Raising a lower bound a few pairs of Majorana operators at a time: one N–O σ bond and one lone pair of formaldoxime with its N–O bond stretched to 2.95 Å

Formaldoxime (CH₃NO, SMILES C=NO), with its N–O bond stretched from 1.39 to 2.95 Å. We keep 4 electrons in 3 atom-centred combinations of RHF/cc-pVDZ orbitals, and freeze the other 20. They are 1 = p(N→O), 2 = p(O→N), 3 = pz(O).

Let a_p and b_p remove an up and a down electron from orbital p, and E_pq = a_p†a_q + b_p†b_q. Then H = Σ h_pq E_pq + ½ Σ (pq|rs) (E_pq E_rs − δ_qr E_ps) is defined by these rounded integrals, with h_pq = h_qp and (pq|rs) = (qp|rs) = (rs|pq). Any others are set to zero. That can drop small repulsion integrals, apart from their mean field, which we add to h. With that and the rounding, this H is only a model of the active space. Energies are in millihartree.
h11 = −903, h22 = −2071, h33 = −2162, h12 = −28
(11|11) = 681, (11|22) = 205, (11|33) = 184, (22|22) = 699, (22|33) = 659, (33|33) = 768
(12|12) = 3, (23|23) = 36
(11|12) = −20, (22|12) = −11, (33|12) = −11

Number the spin orbitals so that c_p = a_p and c_(p+3) = b_p. Take the Majorana operators x_j = c_j† + c_j and w_j = c_j† − c_j, the second without its usual factor of i, to keep everything real. They all anticommute, and x_j† = x_j, w_j† = −w_j, x_j² = 1 and w_j² = −1. The occupation of spin orbital j is (1 − x_j w_j)/2. Then H is the average of this sum and its image under the exchange of up and down, j ↔ j + 3:
−3570.5 + 175 x1w1 + 54.5 x1w2 − 54.5 w1x2 + 877 x2w2 + 953 x3w3 + 101 x1w1x2w2 + 92 x1w1x3w3 + 170.25 x1w1x4w4 − 10 x1w2x4w4 + 10 w1x2x4w4 + 102.5 x1w1x5w5 + 92 x1w1x6w6 − 5.5 x1w2x3w3 + 0.75 x1w2x4w5 − 1.5 x1w2w4x5 − 5.5 x1w2x5w5 − 5.5 x1w2x6w6 + 5.5 w1x2x3w3 + 0.75 w1x2w4x5 + 5.5 w1x2x5w5 + 5.5 w1x2x6w6 + 311.5 x2w2x3w3 + 174.75 x2w2x5w5 + 329.5 x2w2x6w6 + 9 x2w3x5w6 − 18 x2w3w5x6 + 9 w2x3w5x6 + 192 x3w3x6w6

E₀ is the lowest energy of this finite-basis H for N↑ = 2 up and N↓ = 2 down electrons. ⟨H⟩ is linear in the moments, the expectation values of products of Majorana operators. As H is real, we can take the state to be real. Then products that are minus their own adjoint have moment zero, and so do those that change N↑ by an odd number. We also average the state over the exchange, so that images have the same moment. Minimizing ⟨H⟩ over all values of the moments that meet a chosen set of necessary conditions is a semidefinite program, and gives a lower bound (the moment or sum-of-squares hierarchy, or bootstrap).

The conditions that we impose are:
- Box bounds: every moment is within ±1.
- The square O†O has ⟨O†O⟩ ≥ 0 for every real combination O of the operators in a chosen basis, so that their moment matrix ⟨A†B⟩ is positive semidefinite. The basis can hold 1 and any product of two Majorana operators. The matrix has two blocks: mixed, for those that change N↑ by one, and same-spin, for the others. A moment enters the program when it first appears in H or in a condition, so a larger basis can bring new unknowns. So we test a candidate on the known part of its matrix, leaving out the operators whose products with it are new moments.
- Sum rules: ⟨(2N↑ − 4)P⟩ = ⟨(2N↓ − 4)P⟩ = 0 for every operator P that the basis can hold, where 2N↑ = 3 − x1w1 − x2w2 − x3w3 and 2N↓ = 3 − x4w4 − x5w5 − x6w6.

This H is small enough to diagonalize, so we do that first. To make a trial state, we take the main kets of the exact lowest state, and optimize and round their amplitudes. This trial state, which we don't normalize, gives an upper bound. Its kets give the occupations of the spin orbitals, whose creators stand in that order.
ψ = 50|011101⟩ + 50|101011⟩ + 22|011011⟩ + 9|101101⟩
Its energy is U ≈ −4711.464. By the gap we mean U minus the lower bound, and by a gain or loss a rise or fall of the lower bound. We also use E₀ to judge our progress and decide when to stop.

We start with these operators in the basis:
Block same-spin: 1, x1w1, x2w2, x3w3, x4w4, x5w5, x6w6
The bound is then −4887.9.

At each step we look for single operators or small groups that would rule out the current minimizer, and shortlist them, mainly by cheap estimates that use ψ. We try each candidate by solving again, and keep the one that raises the bound most per operator. Those that we show or work through are picked afterwards: the winner, and a sample that favours large gains and violations. Choices are made before rounding, and ties or very near ties are broken arbitrarily. Gains, losses and computed bounds follow from the rounded gaps, so a very small gain or loss shows as zero. Moments, matrix entries, weights and other diagnostics are each rounded from unrounded values, so they can disagree in the last digits, or show as zero when small. Numbers are computed in floating point unless they are called proved. Proved bounds are rounded outwards, and the windows between them come from the printed numbers. By the minimizer we mean the optimal moments, taken near their analytic centre if they aren't unique.

In tables, O combines the new operators, and perhaps some already in the basis, so that its square has a negative average at the minimizer.

Steps 1 and 2, showing only what we keep:
step | gap | add | O | ⟨O†O⟩ | in ψ | gain
1 | 176.4 | x1x2 | x1w1 + 0.8 x1x2 + 0.7 x4w4 | −0.70 | 0.12 | 98.4
2 | 78.0 | w1x2, x4w5 | w1x2 − x4w5 + 0.9 x1w1 + 0.9 x4w4 | −3.2 | 5.1 | 11.1

The dual solution is a certificate: it writes ⟨H⟩ as the bound plus nonnegative terms, such as weighted squares. A term's slack is its value in ψ, so the slacks add up to the gap and show where the bound, or ψ, falls short. In a tight certificate, an operator's square can therefore have a large weight only if the operator nearly annihilates ψ. A certificate's split into squares isn't unique, so squares that we quote in different places can come from different splits.

Step 3. The gap is 66.9. We try 22 candidates, and show 5.
Terms with most slack, taking at most one from each block: the square of x1w1 + 0.95 x4w4 + 0.53 x1x2 − 0.62 + … with weight 90 has 25; 18(1 − ⟨x2w3w5x6⟩) has 18.
The off-diagonal moments that lower the minimizer's energy most, relative to ψ, are ⟨x2w3w5x6⟩ = 1 (0.00 in ψ; coefficient −18 in ⟨H⟩, counting every term with this moment), ⟨x2w3x5w6⟩ = −1 (0.00 in ψ; coefficient 9 in ⟨H⟩) and ⟨w2x3w5x6⟩ = −1 (0.00 in ψ; coefficient 9 in ⟨H⟩).
Gains from some candidates: x1w2 → 1.6; x2w3, w2x3 and x5w6 → 8.9; x2w3, x5x6 and x5w6 → 3.4; x2w3, x5w6 and w5x6 → 8.9; x2w5, w3x6 and w3w6 → 6.2.
A larger group can help where its members can't. So when progress is slow, we may also add many of a block's operators at once, and repeatedly drop those that the certificate needs least. Of the groups along the way that are small enough for one step (never over 14) and keep over 15% of the gain that the pruning starts with, we take the one that gains most per operator. Blocks that lack fewer than four operators are left out. A dash means that the operators added gain too little to be worth pruning, or that pruning left no such group.
block | missing operators | gain from all | group left by pruning | its gain | per operator
same-spin | 21 | 28.7 | x2w3, w2x3, x5w6, w5x6 | 22.2 | 5.6
mixed | 36 | 66.9 | x2x5, x2w5, w2x5, w2w5, x3x6, w3x6 | 30.2 | 5.0
We keep x2w3, w2x3, x5w6 and w5x6.

Step 4. The gap is 44.7. We try 22 candidates, and show 7.
Off the diagonal, the energy is lowered most by ⟨x2w3w5x6⟩ = 0.45 (0.00 in ψ; coefficient −18 in ⟨H⟩), ⟨x2w3x5w6⟩ = −0.33 (0.00 in ψ; coefficient 9 in ⟨H⟩) and ⟨w2x3w5x6⟩ = −0.33 (0.00 in ψ; coefficient 9 in ⟨H⟩).
Gains from some candidates: x1w2 → 1.5; w1w2 → 1.9; w2w3 → 0.7; x4x6 → 0.9; w1w4, w1x5 and x2w4 → 0.3; w1w4, x2w4 and x2x5 → 0.3; w1x5, w1w5 and x2w4 → 0.0.
We again try pruning whole blocks.
block | missing operators | gain from all | group left by pruning | its gain | per operator
same-spin | 17 | 6.5 | w1w2, w5w6 | 3.4 | 1.7
mixed | 36 | 44.7 | x2x5, x2w5, w2x5, w2w5 | 10.7 | 2.7
We keep x2x5, x2w5, w2x5 and w2w5.

If a square averages to −v at the minimizer, forcing it up to zero should raise the bound by about kv²/2, where k is its stiffness. A new operator often gains more than that, since it allows other squares too. One extra solve gives the stiffness of every square: 1/k = gᵀ(∇²Φ)⁻¹g, where g is the gradient of that average with respect to the independent moments, and Φ = −μ Σ log det is the interior-point solver's barrier, summed over the blocks and scalar inequalities, at the central path's point with μ = gap/200.

Step 5. The gap is 34.0. We try 28 candidates, and show 7.
(a) The minimizer has ⟨x2w3w5x6⟩ = 0.48 (0.00 in ψ; coefficient −18 in ⟨H⟩), ⟨x2w3x5w6⟩ = −0.35 (0.00 in ψ; coefficient 9 in ⟨H⟩), ⟨x3w3⟩ = −0.95 and ⟨x2w2x3w3⟩ = 0.17. For O = x2w3 + 0.8 x2x3 − 0.5 w5x6 + 0.4 x5w6,
⟨O†O⟩ = 2.05 + 1.6⟨x3w3⟩ − ⟨x2w3w5x6⟩ + 0.8⟨x2w3x5w6⟩ − 0.4⟨x2w2x3w3⟩ = 2.05 − 1.52 − 0.48 − 0.28 − 0.07 = −0.30, against 0.42 in ψ.
Adding x2x3 would give the enlarged matrix the lowest eigenvalue −0.21, whose eigenvector's square has stiffness 160, which suggests a gain of 3.5. It gains 2.6.
(b) The minimizer has ⟨x3w3⟩ = −0.947. For O = w5x6 + 0.9 w5w6 − 0.4 x2w3,
⟨O†O⟩ = 1.97 + 1.8⟨x3w3⟩ − 0.8⟨x2w3w5x6⟩ = 1.970 − 1.705 − 0.384 = −0.119, against 0.17 in ψ.
Adding w5w6 would bring in the new moment ⟨x1x2w5w6⟩, and give eigenvalue −0.21 and stiffness 160, so we expect 3.5. It gains 2.6.
Gains from other candidates: x1w2 → 0.6; w2w3 → 2.6; w4x5 → 0.6; w1x5 → 0.8; w1w5 and x2x4 → 1.1.
We keep x2x3. To see why x2x3 and x2w3 go together, note that x2x3|011101⟩ = −x2w3|011101⟩. So this ket of ψ is annihilated by x2x3 + x2w3. Its square averages to 0 in ψ, against 1.0 for x2x3 alone. The new certificate has x2x3 in the square of x2w3 − 0.79 w5x6 − 0.72 w2x3 + 0.61 x2x3 + …, with weight 6.7.

Step 6. The gap is 31.4. We try 27 candidates, and show 5.
Off the diagonal, the energy is lowered most by ⟨w2x3w5x6⟩ = −0.92 (0.00 in ψ; coefficient 9 in ⟨H⟩), ⟨x2w3x5w6⟩ = −0.50 (0.00 in ψ; coefficient 9 in ⟨H⟩), ⟨x1w2w4x5⟩ = 0.39 (−0.97 in ψ; coefficient −1.5 in ⟨H⟩) and ⟨w1x2x4w4⟩ = 0.07 (0.23 in ψ; coefficient 10 in ⟨H⟩).
Gains from some candidates: x1w2 → 1.0; w1w2 → 1.5; w4x5 → 0.7; w1w4 → 0.2; w1w4, w1x5 and x2w4 → 1.2.
We again try pruning whole blocks.
block | missing operators | gain from all | group left by pruning | its gain | per operator
same-spin | 16 | 5.7 | w1w2, w5w6 | 3.9 | 2.0
mixed | 32 | 31.4 | x1x4, x1w4, w1x4, w1w4, w2x4 | 14.8 | 3.0
We keep x1x4, x1w4, w1x4, w1w4 and w2x4.

Step 7. The gap is 16.59. We try 25 candidates, and show 13.
(a) The minimizer has ⟨x1x2x4x5⟩ = 0.69 (−0.83 in ψ; coefficient 0 in ⟨H⟩), ⟨w1x2⟩ = 0.53 and ⟨x1w1x4w4⟩ = −0.81. For O = x1w1 + x4w4 + 0.9 x1x2 + 0.9 x4x5,
⟨O†O⟩ = 3.62 + 2⟨x1w1x4w4⟩ − 3.6⟨w1x2⟩ − 1.62⟨x1x2x4x5⟩ = 3.62 − 1.62 − 1.91 − 1.12 = −1.03, against 1.4 in ψ.
Adding x4x5 would bring in the new moment ⟨x1x2x5x6⟩, and give eigenvalue −0.41 and stiffness 42, so we expect 3.5. It gains 3.17.
(b) The minimizer has ⟨w1x2w4x5⟩ = −0.83 (0.97 in ψ; coefficient 0.75 in ⟨H⟩). For O = w1w4 + x2x5 + 0.8 x2w4,
⟨O†O⟩ = 2.64 + 2⟨w1x2w4x5⟩ − 3.2⟨w1x2⟩ = 2.64 − 1.66 − 1.70 = −0.72, against 2.8 in ψ.
Adding x2w4 would give eigenvalue −0.54 and stiffness 19, so we expect 2.8. It gains 5.09.
Gains from other candidates: x1w2 → 2.45; x1w2, w1w2 and w4w5 → 6.30; x1x3 → 1.23; x4x6 → 0.46; w4x5 → 2.40; x1x5 → 2.89; w1x5 → 5.29; w1w5 and w2w4 → 4.85; x2x4 → 2.79; w2w4 → 3.65; x3x6 → 0.32.
We keep w1x5.

Step 8. The gap is 11.30. We try 25 candidates, and show 7.
Terms with most slack: the square of x2w3 + 0.81 x2x3 − 0.75 w5x6 − 0.7 w2x3 + … with weight 8.5 has 10.6.
(a) The minimizer has ⟨w2x3w5x6⟩ = −0.99 (0.00 in ψ; coefficient 9 in ⟨H⟩) and ⟨x3w3⟩ = −0.92. For O = w2x3 + 0.7 w2w3 + 0.7 w5x6,
⟨O†O⟩ = 1.98 + 1.4⟨x3w3⟩ + 1.4⟨w2x3w5x6⟩ = 1.98 − 1.29 − 1.39 = −0.70, against 0.58 in ψ.
Adding w2w3 would give eigenvalue −0.35 and stiffness 40, so we expect 2.5. It gains 2.56.
(b) The minimizer has ⟨x1w2⟩ = −0.53 and ⟨w1w2x4x5⟩ = 0.79. For O = w2w5 + 0.8 w2x4 + 0.8 x3x6 − 0.5 w1x5,
⟨O†O⟩ = 2.53 + 1.6⟨x1w2⟩ + 1.6⟨w2x3w5x6⟩ − 0.8⟨w1w2x4x5⟩ = 2.53 − 0.85 − 1.58 − 0.63 = −0.53, against 1.0 in ψ.
Adding x3x6 would bring in the new moments ⟨x1x3x4x6⟩, ⟨w1x3w4x6⟩ and ⟨x2x3x5x6⟩, and give eigenvalue −0.23 and stiffness 57, so we expect 1.5. It gains 1.18.
Gains from other candidates: w1w2 → 0.57; x4x5 → 0.75; w5w6 → 2.56; x1w5 and x2w4 → 1.02; x2w4 → 1.01.
We keep w2w3. Note that w2w3|011101⟩ = −w2x3|011101⟩. So this ket of ψ is annihilated by w2w3 + w2x3. Its square averages to 0 in ψ, against 1.0 for w2w3 alone. The new certificate has w2w3 in the square of w2x3 + 0.99 w2w3 + 0.94 x2x3 + 0.93 x2w3 + …, with weight 118.

Step 9. The gap is 8.74. We try 22 candidates, and show 11.
(a) The minimizer has ⟨w1x2w4x5⟩ = 0.370 (0.97 in ψ; coefficient 0.75 in ⟨H⟩), ⟨x1w1x2w2⟩ = −0.842 and ⟨x1w2w4x5⟩ = −0.826. For O = x4w5 + 0.6 w1x2 + 0.6 w4x5,
⟨O†O⟩ = 1.72 + 1.2⟨x1w2w4x5⟩ + 1.2⟨x1w1x2w2⟩ + 0.72⟨w1x2w4x5⟩ = 1.7200 − 0.9912 − 1.0104 + 0.2664 = −0.0152, against 0.055 in ψ.
Adding w4x5 would give eigenvalue −0.042 and stiffness 40, so we expect 0.04. It gains 0.23.
(b) The minimizer has ⟨x1w2x4w5⟩ = 0.38 (0.97 in ψ; coefficient 0.75 in ⟨H⟩), ⟨x1w2⟩ = −0.522, ⟨x1w1x5w5⟩ = 0.61 and ⟨w1w2x4x5⟩ = 0.762. For O = w1x5 − 0.9 w2x4 − 0.7 x1x4 − 0.6 x1w5,
⟨O†O⟩ = 2.66 − 1.8⟨w1w2x4x5⟩ − 1.2⟨x1w1x5w5⟩ + 2.1⟨x1w2⟩ + 1.08⟨x1w2x4w5⟩ = 2.660 − 1.372 − 0.732 − 1.096 + 0.410 = −0.130, against 0.092 in ψ.
Adding x1w5 would give eigenvalue −0.16 and stiffness 22, so we expect 0.28. It gains 1.91.
Gains from other candidates: x1w2 and w4x5 → 1.38; w1w2 → 1.29; w1w2, x4x5 and w4x5 → 2.33; x4x5 → 1.57; x1w5 and x2w4 → 1.92; w1w5, x2x4 and w2w4 → 2.23; w1w5 and w2w4 → 1.81; x2x4 → 0.77; x2w4 → 1.90.
We keep x1w5. The new certificate has x1w5 in the square of x1x4 + 0.98 w1w4 − 0.31 w1x4 + 0.29 x1w5 + …, with weight 79.

Step 10. The gap is 6.83. We try 22 candidates, and show 7.
The minimizer has ⟨x2w3w5x6⟩ = 0.313 (0.00 in ψ; coefficient −18 in ⟨H⟩), ⟨x3w3x6w6⟩ = 0.652 (1.00 in ψ) and ⟨x3w3⟩ = −0.880. For O = x3w6 + 0.5 x3x6 + 0.5 w3w6 + 0.3 w2x5,
⟨O†O⟩ = 1.59 + 2⟨x3w3⟩ − 0.6⟨x2w3w5x6⟩ + 0.5⟨x3w3x6w6⟩ = 1.590 − 1.760 − 0.188 + 0.326 = −0.032, against 0.090 in ψ.
Adding x3x6, x3w6 and w3w6 would bring in 12 new moments, and give eigenvalue −0.021 and stiffness 3000, so we expect 0.66. They gain 2.87, though none of them helps alone.
Gains from other candidates: x1w2 → 0.83; w1w2 → 0.83; x1x5 → 0.28; w1w5 → 0.28; x3x6, x3w6 and w3x6 → 1.02; x3x6, w3x6 and w3w6 → 2.87.
We keep x3x6, x3w6 and w3w6. Note that x3x6|011101⟩ = −x3w6|011101⟩. So this ket of ψ is annihilated by x3x6 + x3w6. Its square averages to 0 in ψ, against 1.0 for x3x6 alone. The new certificate has x3x6 in the square of x3w6 + 0.73 x3x6 + 0.32 w3w6 + 0.28 w2w5 + …, with weight 22, and its cross terms with x3x6 supply all of the coefficient 9 of ⟨w2x3w5x6⟩ in ⟨H⟩.

Step 11. The gap is 3.96. We try 22 candidates, and show 9.
Terms with most slack: the square of x3w6 + 0.53 w3w6 + 0.53 x3x6 + 0.29 w2x5 + … with weight 31 has 2.5.
add | lowest eigenvector of the enlarged matrix | eigenvalue −v | eigenvector's square in ψ | k | kv²/2 | gain
x1w2, x4x5, w4x5 | 0.5 x1w2 − 0.5 x4w5 + 0.5 x1x2 − 0.5 x4x5 + … | −0.070 | 0.0001 | 210 | 0.51 | 1.07
w1w2 | 0.6 x1w1 + 0.6 x4w4 − 0.3 w1w2 − 0.3 + … | −0.014 | 0.0035 | 6900 | 0.68 | 0.71
w1w2, x4x5, w4x5 | 0.5 x4w4 + 0.5 x1w1 + 0.3 x4x5 − 0.3 + … | −0.023 | 0.0034 | 1700 | 0.45 | 1.17
x5x6 | 0.5 x5w6 + 0.5 x5x6 + 0.4 x2w3 + 0.3 x2x3 + … | −0.17 | 0.008 | 670 | 10 | 3.39
w5w6 | 0.5 w5x6 + 0.5 w5w6 + 0.4 w2x3 + 0.3 w2w3 + … | −0.17 | 0.008 | 680 | 10 | 3.35
x1x5 | 0.4 x1x5 + 0.4 x1w4 + 0.4 x2x5 + 0.3 x1w5 + … | −0.031 | 0.0014 | 340 | 0.16 | 0.45
x2w4 | 0.5 w3w6 − 0.5 x3x6 + 0.3 w1x5 + 0.3 x2w4 + … | −0.012 | 0.065 | 3200 | 0.23 | 0.30
w2w4 | 0.5 w2w5 + 0.4 w2x5 + 0.3 x2w5 + 0.3 w2w4 + … | −0.017 | 0.0028 | 350 | 0.05 | 0.09
w3x6 | 0.5 w3w6 + 0.5 x3w6 + 0.5 w3x6 + 0.5 x3x6 + … | −0.091 | 0.0008 | 300 | 1.2 | 2.38
We keep x5x6. Note that x5x6|011101⟩ = −x5w6|011101⟩. So this ket of ψ is annihilated by x5x6 + x5w6. Its square averages to 0 in ψ, against 1.0 for x5x6 alone. The new certificate has x5x6 in the square of x5w6 + 0.96 x5x6 + 0.54 x2w3 − 0.5 w2x3 + …, with weight 8.4.

Step 12. The gap is 0.570. We try 22 candidates.
Terms with most slack: the square of w2w5 + 0.92 x2x5 + 0.8 w2x5 + 0.76 x2w5 + … with weight 6.2 has 0.20; the square of x1w1 + 0.99 x4w4 + 0.43 x1x2 + 0.34 x5w5 + … with weight 49 has 0.18.
As a check, we then solve for each operator not yet in block same-spin, with these gains: x1w2 → 0.409; x1x3 → 0.000; x1w3 → 0.000; w1w2 → 0.403; w1x3 → 0.000; w1w3 → 0.000; x4x5 → 0.369; x4x6 → 0.014; x4w6 → 0.001; w4x5 → 0.069; w4w5 → 0.163; w4x6 → 0.002; w4w6 → 0.000; w5w6 → 0.266.
And for each not yet in block mixed: x1x5 → 0.141; x1x6 → 0.000; x1w6 → 0.000; w1w5 → 0.160; w1x6 → 0.000; w1w6 → 0.000; x2x4 → 0.158; x2w4 → 0.057; x2x6 → 0.000; x2w6 → 0.000; w2w4 → 0.002; w2x6 → 0.000; w2w6 → 0.000; x3x4 → 0.000; x3w4 → 0.000; x3x5 → 0.000; x3w5 → 0.000; w3x4 → 0.000; w3w4 → 0.000; w3x5 → 0.000; w3w5 → 0.000; w3x6 → 0.502.
The best of these is also the best of our candidates. We keep w3x6. Note that w3x6|011101⟩ = −x3x6|011101⟩. So this ket of ψ is annihilated by w3x6 + x3x6. Its square averages to 0 in ψ, against 1.0 for w3x6 alone. The new certificate has w3x6 in the square of x3x6 + 0.94 x3w6 + 0.94 w3x6 + 0.18 x2w5 + …, with weight 13, and its cross terms with w3x6 supply −4.2 of the coefficient −18 of ⟨x2w3w5x6⟩ in ⟨H⟩.

With 25 operators added, the bound is −4711.532 and the gap is 0.068. We stop here, because little is left to gain in this way.

Gains from completing one block: same-spin → 0.020; mixed → 0.048.
Putting every allowed operator into the basis would leave a gap of 0.020.

The sum-of-squares certificate for the conditions that we chose, rounded to rational numbers and verified in exact arithmetic, proves E₀ ≥ −4711.532. These are some of its main squares:
weight | operator | slack
79 | x1x4 + 0.97 w1w4 − 0.42 w1x4 − 0.32 x1w4 + … | 0.026
36 | x4w4 + 0.83 x1w1 + 0.58 x1x2 − 0.2 x2w2 + … | 0.0002
16 | x3x6 + 0.72 x3w6 + 0.72 w3x6 + 0.44 w3w6 + … | 0.031
10 | w3w6 + 0.61 w1x5 + 0.5 x3w6 + 0.5 w3x6 + … | 0.010
6.3 | x2w3 + x2x3 + x5w6 + 0.99 x5x6 + … | 0.0004
2.3 | w2w5 + 0.78 w1w4 + 0.46 x2w5 + 0.42 w2x5 + … | 0.0003

With the trial state, we have proved −4711.532 ≤ E₀ ≤ −4711.463, a window of 0.069. Our earlier diagonalization gave E₀ ≈ −4711.484, so the lower bound is off by 0.048 and the upper by 0.021.